Anticommutation bounds for the Kitaev–Ising model on a 15-site fragment of the honeycomb lattice

With Pauli matrices X, Y, Z on 15 sites, H is the sum of
ZᵢZⱼ + XᵢXⱼ on i–j = 1–2, 4–8, 5–6, 7–10, 9–12, 11–14
ZᵢZⱼ + YᵢYⱼ on i–j = 3–4, 5–9, 8–11, 12–13
2ZᵢZⱼ on i–j = 2–4, 3–7, 8–9, 10–11, 14–15
Bound its lowest eigenvalue E₀.

Bounds, including those on the stars' eigenvalues, are rounded outwards (lower ones down, upper ones up). Percentages come from the printed bounds.

The 25 terms alone give E₀ ≥ −20×1 − 5×2 = −30. If strings P anticommute in pairs, (Σ cP)² = Σ c². Split H into such groups, and add up their minima:
  X₁X₂ + 2Z₂Z₄ ≥ −√5
  Z₄Z₈ + Y₃Y₄ ≥ −√2
  X₄X₈ + Z₃Z₄ ≥ −√2
  X₅X₆ + Z₅Z₉ ≥ −√2
  X₇X₁₀ + 2Z₃Z₇ ≥ −√5
  Z₉Z₁₂ + Y₁₂Y₁₃ ≥ −√2
  X₉X₁₂ + Y₅Y₉ + 2Z₈Z₉ ≥ −√6
  X₁₁X₁₄ + Y₈Y₁₁ + 2Z₁₀Z₁₁ ≥ −√6
  the 7 terms left, one by one, ≥ −8
So E₀ ≥ −6×1 − 2×√5 − 4×√2 − 2×√6 − 2 ≥ −23.028.

Halving some terms between two groups does better:
  Z₁Z₂ ≥ −1
  X₁X₂ + 2Z₂Z₄ ≥ −√5
  Z₄Z₈ + 0.5Y₃Y₄ ≥ −√1.25
  0.5X₄X₈ + Z₃Z₄ ≥ −√1.25
  0.5X₄X₈ + Z₈Z₁₁ ≥ −√1.25
  Z₅Z₆ + 0.5Y₅Y₉ ≥ −√1.25
  X₅X₆ + Z₅Z₉ ≥ −√2
  Z₇Z₁₀ ≥ −1
  0.5X₇X₁₀ + Z₃Z₇ ≥ −√1.25
  0.5X₇X₁₀ + Z₁₀Z₁₁ ≥ −√1.25
  Z₉Z₁₂ + Y₁₂Y₁₃ ≥ −√2
  0.5X₉X₁₂ + 0.5Y₅Y₉ + 2Z₈Z₉ ≥ −√4.5
  0.5X₉X₁₂ + Z₁₂Z₁₃ ≥ −√1.25
  Z₁₁Z₁₄ + 0.5Y₈Y₁₁ ≥ −√1.25
  0.5X₁₁X₁₄ + 0.5Y₈Y₁₁ + Z₁₀Z₁₁ ≥ −√1.5
  0.5X₁₁X₁₄ + 2Z₁₄Z₁₅ ≥ −√4.25
  0.5Y₃Y₄ + Z₃Z₇ ≥ −√1.25
So E₀ ≥ −2×1 − √5 − 9×√1.25 − 2×√2 − √4.5 − √1.5 − √4.25 ≥ −22.535.

Or split H into stars, each with half of each of one site's bonds. Their lowest eigenvalues are at least −1 for {1,6,13,15}, −1.619 for {2,3,7,10,14}, −2.159 for {4,8,9,11} and −1.367 for {5,12}, so E₀ ≥ −23.465.

From above, take a stabilizer state with Z₁Z₂ = Z₄Z₈ = Z₅Z₆ = X₅X₆ = Z₇Z₁₀ = Z₉Z₁₂ = Z₁₁Z₁₄ = Z₃Z₄ = Z₈Z₁₁ = Z₁₂Z₁₃ = Z₂Z₄ = Z₃Z₇ = Z₈Z₉ = Z₁₄Z₁₅ = −1. Then Z₁₀Z₁₁ = Z₄Z₈·Z₇Z₁₀·Z₃Z₄·Z₈Z₁₁·Z₃Z₇ = −1. The other 10 terms average 0, as each anticommutes with one of these (X₁X₂ with Z₂Z₄, X₄X₈ with Z₃Z₄, X₇X₁₀ with Z₃Z₇, X₉X₁₂ with Z₁₂Z₁₃, X₁₁X₁₄ with Z₈Z₁₁, Y₃Y₄ with Z₄Z₈, Z₅Z₉ with X₅X₆, Y₅Y₉ with Z₅Z₆, …). So E₀ ≤ −5×2 − 10×1 = −20.

A Lanczos vector on 32,768 states certifies E₀ ≤ −21.80844. Relative to that upper bound, the groups are 3.3% off, the stars 7.6% and the stabilizer state 8.3%. A moment bound minimizes ⟨H⟩ requiring only ⟨O†O⟩ ≥ 0, for O in the span of 1 and:
  the 45 single Paulis (149 moments after symmetry): no gain over −30
  the 25 terms, knowing only which anticommute (Lovász): E₀ ≥ −22.427, 2.8% off
  the terms, with their true products (294 moments): E₀ ≥ −22.427, 2.8% off
  + all strings on a site or bond (911 moments, 0.4 s): E₀ ≥ −22.002, 0.89% off
  + products of touching terms (1782 moments, 2 s): E₀ ≥ −21.8178, 0.043% off

Uncertified means of each type of term:
term | Lovász | last relaxation | a ground state
ZZ on 1–2, 4–8, 5–6, … | −0.915 | −0.933 | −0.934
XX | −0.436 | −0.342 | −0.338
ZZ on 3–4, 5–9, 8–11, … | −0.882 | −0.901 | −0.902
YY | −0.455 | −0.332 | −0.328
ZZ on 2–4, 3–7, 8–9, … | −0.897 | −0.923 | −0.925